Anticommutation bounds for the XY model on a 9-site fragment of the square lattice

With Pauli matrices X, Y, Z on 9 sites, H is the sum of
4XᵢXⱼ − YᵢYⱼ on i–j = 1–3, 2–3, 3–4, 3–5, 4–6, 5–6, 6–7, 6–8, 7–9, 8–9
Bound its lowest eigenvalue E₀.

Bounds, including those on the stars' eigenvalues, are rounded outwards (lower ones down, upper ones up). Percentages come from the printed bounds.

The 20 terms alone give E₀ ≥ −10×4 − 10×1 = −50. If strings P anticommute in pairs, (Σ cP)² = Σ c². Split H into such groups, and add up their minima:
  4X₁X₃ − Y₃Y₄ ≥ −√17
  −Y₁Y₃ + 4X₃X₄ ≥ −√17
  4X₂X₃ − Y₃Y₅ ≥ −√17
  −Y₂Y₃ + 4X₃X₅ ≥ −√17
  4X₄X₆ − Y₅Y₆ ≥ −√17
  −Y₄Y₆ + 4X₅X₆ ≥ −√17
  4X₆X₇ − Y₇Y₉ ≥ −√17
  −Y₆Y₇ + 4X₇X₉ ≥ −√17
  4X₆X₈ − Y₈Y₉ ≥ −√17
  −Y₆Y₈ + 4X₈X₉ ≥ −√17
So E₀ ≥ −10×√17 ≥ −41.232.

Or split H into stars, each with half of each of one site's bonds. Their lowest eigenvalues are at least −2.5 for {1,2}, −8.085 for {3,6} and −4.124 for {4,5,7,8,9}, so E₀ ≥ −41.79.

From above, take a stabilizer state with X₁X₃ = X₂X₃ = X₃X₄ = X₃X₅ = X₄X₆ = X₆X₇ = X₆X₈ = X₇X₉ = −1. Then X₅X₆ = X₃X₄·X₃X₅·X₄X₆ = −1 and X₈X₉ = X₆X₇·X₆X₈·X₇X₉ = −1. The other 10 terms average 0, as each anticommutes with one of these (Y₁Y₃ with X₂X₃, Y₂Y₃ with X₁X₃, Y₃Y₄ with X₁X₃, Y₃Y₅ with X₁X₃, Y₄Y₆ with X₃X₄, Y₅Y₆ with X₃X₅, Y₆Y₇ with X₄X₆, Y₆Y₈ with X₄X₆, …). So E₀ ≤ −10×4 = −40.

Diagonalization certifies −40.40033 ≤ E₀ ≤ −40.40032. Relative to that upper bound, the groups are 2.1% off, the stars 3.4% and the stabilizer state 0.99%. A moment bound minimizes ⟨H⟩ requiring only ⟨O†O⟩ ≥ 0, for O in the span of 1 and:
  the 27 single Paulis (54 moments after symmetry): no gain over −50
  the 20 terms, knowing only which anticommute (Lovász): E₀ ≥ −41.232, 2.1% off
  the terms, with their true products (61 moments): E₀ ≥ −41.232, 2.1% off
  + all strings on a site or bond (210 moments, 0.1 s): E₀ ≥ −40.459, 0.15% off
  + products of touching terms (426 moments, 0.3 s): E₀ ≥ −40.4012, 0.0022% off
  + products of any two terms (686 moments, 2 s): E₀ ≥ −40.4004, <0.001% off

Uncertified means of each type of term:
term | Lovász | last relaxation | a ground state
XX | −0.970 | −0.990 | −0.990
YY | 0.243 | 0.081 | 0.081